Ranking 4 shapes of H₆⁵⁺

Shape I: Sites 1–6 are fixed at (0,2,1), (1,0,0), (1,1,1), (1,3,1), (2,2,1) and (3,2,2), in units of 1.6/√2.
Shape II: Sites 1–6 are fixed at (0,0,1), (0,1,0), (0,2,1), (1,0,2), (1,2,0) and (2,1,2), in units of 1.6/√2.
Shape III: Sites 1–6 are fixed at (0,2,0), (1,0,1), (1,1,0), (2,0,0), (2,1,1) and (3,2,1), in units of 1.6/√2.
Shape IV: Sites 1–6 are fixed at (0,0,1), (0,1,0), (1,0,2), (1,1,1), (1,2,2) and (2,2,1), in units of 1.6/√2.
Each site holds a proton. An electron in ℝ³ has H = −½Δ − Σ Zᵢ/rᵢ in atomic units, Zᵢ being the 6 charges and rᵢ its distances to them. How do I, II, III and IV rank by the ground energy E, and by E + U with the nuclear repulsion U?

Bounds are rounded outwards (lower ones down, upper ones up). Differences and the percentage come from the printed bounds.

First, each one's point group, its repulsion, and the upper bound from an atomic orbital exp(−Zᵢrᵢ) on the best site:
I (C₂): U = 6/1.6 + 2/√5.12 + 4/√7.68 + 2/√12.8 + 1/√15.36 is in [6.891431, 6.891432]. Site 3 feels the potential 3/1.6 + 1/2.26 + 1/2.77 ≈ 2.68, and gives E ≤ −2.95.
II (C₁): U = 6/1.6 + 1/√5.12 + 6/√7.68 + 2/3.2 is in [6.982005, 6.982006]. Site 2 feels the potential 3/1.6 + 1/2.77 + 1/3.2 ≈ 2.55, and gives E ≤ −2.84.
III (C₂): U = 8/1.6 + 4/√7.68 + 2/3.2 + 1/√12.8 is in [7.347884, 7.347885]. Site 3 feels the potential 4/1.6 + 1/2.77 ≈ 2.86, and gives E ≤ −3.09.
IV (C₁): U = 8/1.6 + 1/√5.12 + 5/√7.68 + 1/3.2 is in [7.558661, 7.558662]. Site 4 feels the potential 5/1.6 ≈ 3.13, and gives E ≤ −3.29.

By Lieb's monotonicity theorem, E can't fall if none of the 15 distances shrinks.
E(III) ≤ E(I): sending III's sites 1–6 to I's 2, 1, 3, 4, 5, 6 stretches R₁₄ from 3.2 to 3.58, R₁₆ from 3.58 to 3.92, R₂₅ from 1.6 to 2.26, R₂₆ from 3.2 to 3.58 and R₃₄ from 1.6 to 2.26.
E(IV) ≤ E(II): sending IV's sites 1–6 to II's 4, 6, 1, 2, 3, 5 stretches R₁₄ from 1.6 to 2.77 and R₂₄ from 1.6 to 3.2.

Write E = −k²/2. Relative to −½Δ + k²/2, each k/rᵢ has the eigenvalue 1/n on the nth shell of Sturmians (hydrogen orbitals with exponent k) about its site. Raising these to 1/(N+1) past shell N can only strengthen the attraction, and dropping them only weaken it, so finite matrices enclose E (Birman–Schwinger). The table has these enclosures, and how many of the 6 pairs they order.
N | I | II | III | IV | by E | by E+U | time
2 | [−3.99, −2.19] | [−3.98, −2.18] | [−4.14, −2.43] | [−4.10, −2.40] | 0 | 0 | 0.1 s
4 | [−3.40, −3.14] | [−3.36, −3.12] | [−3.63, −3.37] | [−3.63, −3.46] | 3 | 2 | 0.2 s
6 | [−3.362, −3.323] | [−3.317, −3.279] | [−3.588, −3.552] | [−3.598, −3.571] | 5 | 6 | 0.5 s
8 | [−3.355, −3.339] | [−3.310, −3.295] | [−3.582, −3.567] | [−3.593, −3.580] | 5 | 6 | 2.3 s

N = 8 leaves open III/IV in E. The ground state is invariant under its point group, and the same shells give a floor ρ under the second invariant level. So an invariant Gaussian trial function with variance σ² has Temple's E ≥ ⟨H⟩ − σ²/(ρ − ⟨H⟩).
III: 339 functions (20 s) give E ≤ ⟨H⟩ ≤ −3.5760418 and σ² ≤ 3.50×10⁻⁵; with ρ = −2.62, E(III) ≥ −3.5760418 − 3.50×10⁻⁵/0.9560418 ≥ −3.576079.
IV: 678 functions (28 s) give E ≤ ⟨H⟩ ≤ −3.5879647 and σ² ≤ 5.39×10⁻⁵; with ρ = −2.88, E(IV) ≥ −3.5879647 − 5.39×10⁻⁵/0.7079647 ≥ −3.588041.

With the best bounds above, the differences in E are III − IV in [0.01188, 0.01200], I − III in [0.221, 0.238] and II − I in [0.029, 0.060]. So IV < III < I < II. The widest enclosure is 5.8% of the least difference between IV and II, 0.2779647. Despite a smaller U, I binds the electron better than II. The differences in E + U are II − I in [0.119, 0.151], III − II in [0.084, 0.100] and IV − III in [0.19877, 0.19890]. So I < II < III < IV.